Handy–Bessis bounds for the well x⁴ − 0.1x³ + x

A particle on the whole line has H = p² + V, with V = x⁴ − 0.1x³ + x and ħ = 2m = 1. Bound the lowest level, E₀.

Bounds, including derived ones, are rounded outwards (lower ones down, upper ones up). Widths come from the printed numbers.

The lowest state has no node, so μₜ = ∫xᵗψ dx are the moments of a positive measure. For a test function h, (H − E)h = R with
  R = −h″ + (x⁴ − 0.1x³ + x − E)h.
At E = E₀, ∫Rψ dx = 0. Taking h = xᵗ gives
  μₜ₊₄ − 0.1μₜ₊₃ + μₜ₊₁ − Eμₜ − t(t − 1)μₜ₋₂ = 0
With μ₀ = 1, in terms of E, μ₁, μ₂ and μ₃,
  μ₄ = E − μ₁ + 0.1μ₃
  μ₅ = 0.1E − 0.1μ₁ + Eμ₁ − μ₂ + 0.01μ₃
  μ₆ = 2 + 0.01E − 0.01μ₁ + 0.1Eμ₁ − 0.1μ₂ + Eμ₂ − 0.999μ₃
  μ₇ = (2000 − 9990E + 69990μ₁ + 100Eμ₁ − 100μ₂ + 1000Eμ₂ − 1999μ₃ + 10000Eμ₃)/10000

Their Hankel matrix must be positive. For instance,
  μ₂μ₄ − μ₃² = Eμ₂ − μ₁μ₂ + 0.1μ₂μ₃ − μ₃² ≥ 0
  μ₄μ₆ − μ₅² = 2E − 2μ₁ − 0.1E²μ₁ + 0.1Eμ₂ + E²μ₂ + 0.2μ₃ − Eμ₃ + 0.1Eμ₁² − E²μ₁² − 0.1μ₁μ₂ + Eμ₁μ₂ + μ₁μ₃ − 0.01Eμ₁μ₃ − μ₂² + 0.01μ₂μ₃ + 0.1Eμ₂μ₃ − 0.1μ₃² ≥ 0
Where that fails, some h has R > 0, which the integral above forbids at E₀. At E = 0.3,
  h = x⁴ + x³ − 6x² − 2x + 15
  h″ = 12x² + 6x − 12
  R = x⁸ + 0.9x⁷ − 6.1x⁶ − 0.4x⁵ + 15.9x⁴ − 7.8x³ − 12.2x² + 9.6x + 7.5
R is positive, with minimum 0.62 at x ≈ −0.686. As h > 0 too, the local energy E + R/h exceeds E, and E₀ > 0.3 (Barta).
At E = 1.4,
  h = x⁶ + 2x⁵ − 10x⁴ − 12x³ + 50x² + 20x − 75
  h″ = 30x⁴ + 40x³ − 120x² − 72x + 100
  R = x¹⁰ + 1.9x⁹ − 10.2x⁸ − 10x⁷ + 51.8x⁶ + 2.2x⁵ − 105x⁴ + 34.3x³ + 70x² − 31x + 5
R is positive, with minimum 1.7 at x ≈ 0.216. Here h changes sign at x ≈ −1.59 and 1.44. Kept only where h < 0, so that hR < 0, the test function is a trial state of energy below E, so E₀ < 1.4.
The table has the best bounds found as more moments are used, each with an exactly checked h. Diagonalization guides the search for E. The interval's width is relative to the first excitation energy, E₁ − E₀ ≈ 2.85.

moments up to | matrix size | E₀ | width | seconds
x⁴ | 3 | ≥ −0.5 | — | 0.01
x⁶ | 4 | ≥ −0.5 | — | 0.01
x⁸ | 5 | ≥ 0.47 | — | 0.02
x¹⁰ | 6 | [0.70, 1.28] | 0.20 | 0.02
x¹² | 7 | [0.75, 1.08] | 0.12 | 0.03
x¹⁴ | 8 | [0.914, 1.07] | 0.055 | 0.03
x¹⁶ | 9 | [0.914, 0.969] | 0.019 | 0.03
x²⁰ | 11 | [0.9516, 0.9580] | 0.0022 | 0.05
x²⁴ | 13 | [0.95379, 0.9548] | 3.5×10⁻⁴ | 0.08
x²⁸ | 15 | [0.95398, 0.954082] | 3.6×10⁻⁵ | 0.1
x³² | 17 | [0.954025, 0.9540410] | 5.6×10⁻⁶ | 0.1
x⁴⁰ | 21 | [0.95403709, 0.95403732] | 8.1×10⁻⁸ | 0.3

Any positive factor may multiply both the measure and the test function, which changes the recursion. With moments up to x¹², and factors scaled to the diagonalized state's size:

factor | E₀ | width
exp(−0.3x²) | [0.87, 0.985] | 0.040
exp(−0.6x²) | [0.942, 0.987] | 0.016
exp(−1.6x²) | [0.9506, 0.998] | 0.017

With the factor exp(−0.6x²),
  R = −h″ + 2.4xh′ + (x⁴ − 0.1x³ − 1.44x² + x + 1.2 − E)h
  μₜ₊₄ − 0.1μₜ₊₃ − 1.44μₜ₊₂ + μₜ₊₁ + [1.2(2t + 1) − E]μₜ − t(t − 1)μₜ₋₂ = 0
At E = 0.87,
  h = x⁶ + x⁵ − 8x⁴ + x³ + 12x² − 28x + 75
  h′ = 6x⁵ + 5x⁴ − 32x³ + 3x² + 24x − 28
  h″ = 30x⁴ + 20x³ − 96x² + 6x + 24
  R = x¹⁰ + 0.9x⁹ − 9.54x⁸ + 1.36x⁷ + 39.15x⁶ − 26.31x⁵ − 47.92x⁴ + 32.35x³ + 21.56x² − 7.44x + 0.75
R is positive, with minimum 0.20 at x ≈ 0.141. Also h > 0, so E₀ > 0.87.
At E = 1,
  h = x⁸ + 4x⁷ − 20x⁶ − 60x⁵ + 270x⁴ − 50x³ − 250x² + 810x − 2350
  h′ = 8x⁷ + 28x⁶ − 120x⁵ − 300x⁴ + 1080x³ − 150x² − 500x + 810
  h″ = 56x⁶ + 168x⁵ − 600x⁴ − 1200x³ + 3240x² − 300x − 500
  R = x¹² + 3.9x¹¹ − 21.84x¹⁰ − 62.76x⁹ + 328.2x⁸ + 57.4x⁷ − 1041.8x⁶ + 277x⁵ + 1125x⁴ − 351.4x³ − 296x² + 56x + 30
R is positive, with minimum 2.7 at x ≈ −0.344. Here h changes sign at x ≈ −1.98 and 2.11, so E₀ < 1.

moments up to | E₀ with this factor | width | seconds
x⁴ | ≥ −0.2 | — | 0.01
x⁶ | [0.61, 1.7] | 0.38 | 0.01
x⁸ | [0.61, 1.08] | 0.16 | 0.02
x¹⁰ | [0.89, 1.05] | 0.056 | 0.02
x¹² | [0.942, 0.987] | 0.016 | 0.03
x¹⁴ | [0.943, 0.9568] | 0.0048 | 0.03
x¹⁶ | [0.9524, 0.9558] | 0.0012 | 0.04
x²⁰ | [0.95379, 0.95410] | 1.1×10⁻⁴ | 0.05
x²⁴ | [0.954031, 0.954054] | 8.1×10⁻⁶ | 0.07
x²⁸ | [0.9540365, 0.9540382] | 6.0×10⁻⁷ | 0.1
x³² | [0.95403703, 0.95403718] | 5.3×10⁻⁸ | 0.1

Together, these bounds put E₀ in [0.95403709, 0.95403718].

Perturbation theory about the oscillator 1.44x², whose lowest state is exp(−0.6x²), multiplies that state by 1 + h₁ + h₂ + …, with
  h₁ = (−550x + 57x² + 20x³ − 150x⁴)/1440
  h₂ = (280000x + 601665x² + 91100x³ + 109749x⁴ + 155280x⁵ + 33300x⁶ − 6000x⁷ + 22500x⁸)/4147200
Its partial sums, of the terms as rounded, compare with the best bounds on E₀ as follows.

order | energy term | sum | (sum − nearer bound)/(E₁ − E₀)
0 and 1 | 269/240 ≈ 1.121 | 1.121 | 0.059
2 | ≈ −0.290 | 0.831 | −0.043
3 | ≈ 0.409 | 1.240 | 0.10
4 | ≈ −1.202 | 0.038 | −0.32
5 | ≈ 4.655 | 4.693 | 1.3
6 | ≈ −22.184 | −17.491 | −6.5

Let E* be the lowest level for V = x⁴ − 0.1x³ + 0.5x. With test functions exp(−0.6x²) h,
  R = −h″ + 2.4xh′ + (x⁴ − 0.1x³ − 1.44x² + 0.5x + 1.2 − E)h
  μₜ₊₄ − 0.1μₜ₊₃ − 1.44μₜ₊₂ + 0.5μₜ₊₁ + [1.2(2t + 1) − E]μₜ − t(t − 1)μₜ₋₂ = 0
  μ₄ = −1.2 + E − 0.5μ₁ + 1.44μ₂ + 0.1μ₃
  μ₅ = −0.12 + 0.1E − 3.65μ₁ + Eμ₁ − 0.356μ₂ + 1.45μ₃
  μ₆ = 0.26 + 1.45E − 1.085μ₁ + 0.1Eμ₁ − 3.962μ₂ + Eμ₂ − 0.211μ₃
At E = 1,
  h = x⁶ + 0.4x⁵ − 8x⁴ + 1.4x³ + 7.3x² − 13x + 75
  h′ = 6x⁵ + 2x⁴ − 32x³ + 4.2x² + 14.6x − 13
  h″ = 30x⁴ + 8x³ − 96x² + 8.4x + 14.6
  R = x¹⁰ + 0.3x⁹ − 9.48x⁸ + 2.124x⁷ + 33.48x⁶ − 14.866x⁵ − 41.912x⁴ + 17.23x³ + 18x² − 4.7x + 0.4
R is positive, with minimum 0.12 at x ≈ 0.118. Also h > 0, so E* > 1.
At E = 1.15,
  h = x⁴ − 0.3x³ − 0.4x² + 2x − 11
  h′ = 4x³ − 0.9x² − 0.8x + 2
  h″ = 12x² − 1.8x − 0.8
  R = x⁸ − 0.4x⁷ − 1.81x⁶ + 2.972x⁵ − 1.124x⁴ − 4.155x³ + 2.9x² + 1.2x + 0.25
R is positive, with minimum 0.15 at x ≈ −0.158. Here h changes sign at x ≈ −1.94 and 1.80, so E* < 1.15.
Moments up to x³² put E* in [1.03863669, 1.03863681], and E* − E₀ in [0.08459951, 0.08459972].